Sturm sequences for a biaxial spin 6 in a field

A spin 6 has H = D(Sᶻ)² + bSᶻ + g[(S⁺)² + (S⁻)²]/2, in the sector of even Sᶻ. Enclose the two lowest levels E₀ and E₁ for
  (a) D = −1, b = 8, g = 2
  (b) D = 3, b = 1, g = 3
  (c) D = −1, b = −1, g = 1
  (d) D = −2, b = −1, g = 3

Bounds are rounded outwards (lower ones down, upper ones up), and square roots are rounded up. Percentages come from the rounded numbers as printed, and are rounded up.

(a) In the states with Sᶻ = 2k − 6, for k = 0 to 6, H is tridiagonal, and the squared element from k to k + 1 is cₖ = g²(k + 1)(2k + 1)(6 − k)(11 − 2k). The diagonal is d = (−84, −48, −20, 0, 12, 16, 12), and c = (264, 1080, 1680, 1680, 1080, 264). With √c ≤ (16.3, 32.9, 41, 41, 32.9, 16.3), Gershgorin gives E₀ ≥ −100.3. Gaussian elimination writes H − E as a sum of squares, weighted by the pivots q₀ = d₀ − E and qₖ₊₁ = dₖ₊₁ − E − cₖ/qₖ. By Sylvester's law of inertia, as many are negative as there are levels below E. They are exact fractions, shown rounded:
E | pivots (rounded) | levels below E
−94.3 | 10.30, 20.67, 22.05, 18.10, 13.49, 30.24, 97.57 | 0
−94.2 | 10.20, 20.32, 21.04, 14.37, −10.73, 210.90, 104.95 | 1
−73.9 | −10.10, 52.04, 33.15, 23.22, 13.53, 10.10, 59.77 | 1
−73.8 | −10.20, 51.68, 32.90, 22.74, 11.92, −0.77, 429.25 | 2
So −94.3 < E₀ < −94.2 and −73.9 < E₁ < −73.8. E₁ − E₀ is 20.4 to within 0.5%.

(b) The diagonal is d = (102, 44, 10, 0, 14, 52, 114), and c = (594, 2430, 3780, 3780, 2430, 594). With √c ≤ (24.4, 49.3, 61.5, 61.5, 49.3, 24.4), Gershgorin gives E₀ ≥ −123.
E | pivots (rounded) | levels below E
−91 | 193.00, 131.92, 82.58, 45.23, 21.42, 29.56, 184.90 | 0
−90 | 192.00, 130.91, 81.44, 43.58, 17.27, 1.30, −253.63 | 1
−25 | 127.00, 64.32, −2.78, 1385.60, 36.27, 10.01, 79.64 | 1
−24 | 126.00, 63.29, −4.40, 883.62, 33.72, 3.94, −12.74 | 2
So −91 < E₀ < −90 and −25 < E₁ < −24. E₁ − E₀ is 66 to within 1.6%.

(c) The diagonal is d = (−30, −12, −2, 0, −6, −20, −42), and c = (66, 270, 420, 420, 270, 66). With √c ≤ (8.2, 16.5, 20.5, 20.5, 16.5, 8.2), Gershgorin gives E₀ ≥ −50.2.
E | pivots (rounded) | levels below E
−46.1 | 16.10, 30.00, 35.10, 34.13, 27.80, 16.39, 0.07 | 0
−46 | 16.00, 29.88, 34.96, 33.99, 27.64, 16.23, −0.07 | 1
−38 | 8.00, 17.75, 20.79, 17.80, 8.40, −14.14, 0.67 | 1
−37.9 | 7.90, 17.55, 20.51, 17.42, 7.79, −16.74, −0.16 | 2
So −46.1 < E₀ < −46 and −38 < E₁ < −37.9. E₁ − E₀ is 8.1 to within 1.3%.

(d) The diagonal is d = (−66, −28, −6, 0, −10, −36, −78), and c = (594, 2430, 3780, 3780, 2430, 594). With √c ≤ (24.4, 49.3, 61.5, 61.5, 49.3, 24.4), Gershgorin gives E₀ ≥ −123.
E | pivots (rounded) | levels below E
−112.8 | 46.80, 72.11, 73.10, 61.09, 40.92, 17.42, 0.71 | 0
−112.7 | 46.70, 71.98, 72.94, 60.88, 40.61, 16.86, −0.53 | 1
−92.3 | 26.30, 41.71, 28.05, −42.47, 171.29, 42.11, 0.20 | 1
−92.2 | 26.20, 41.53, 27.69, −44.33, 167.46, 41.69, −0.05 | 2
So −112.8 < E₀ < −112.7 and −92.3 < E₁ < −92.2. E₁ − E₀ is 20.5 to within 0.5%.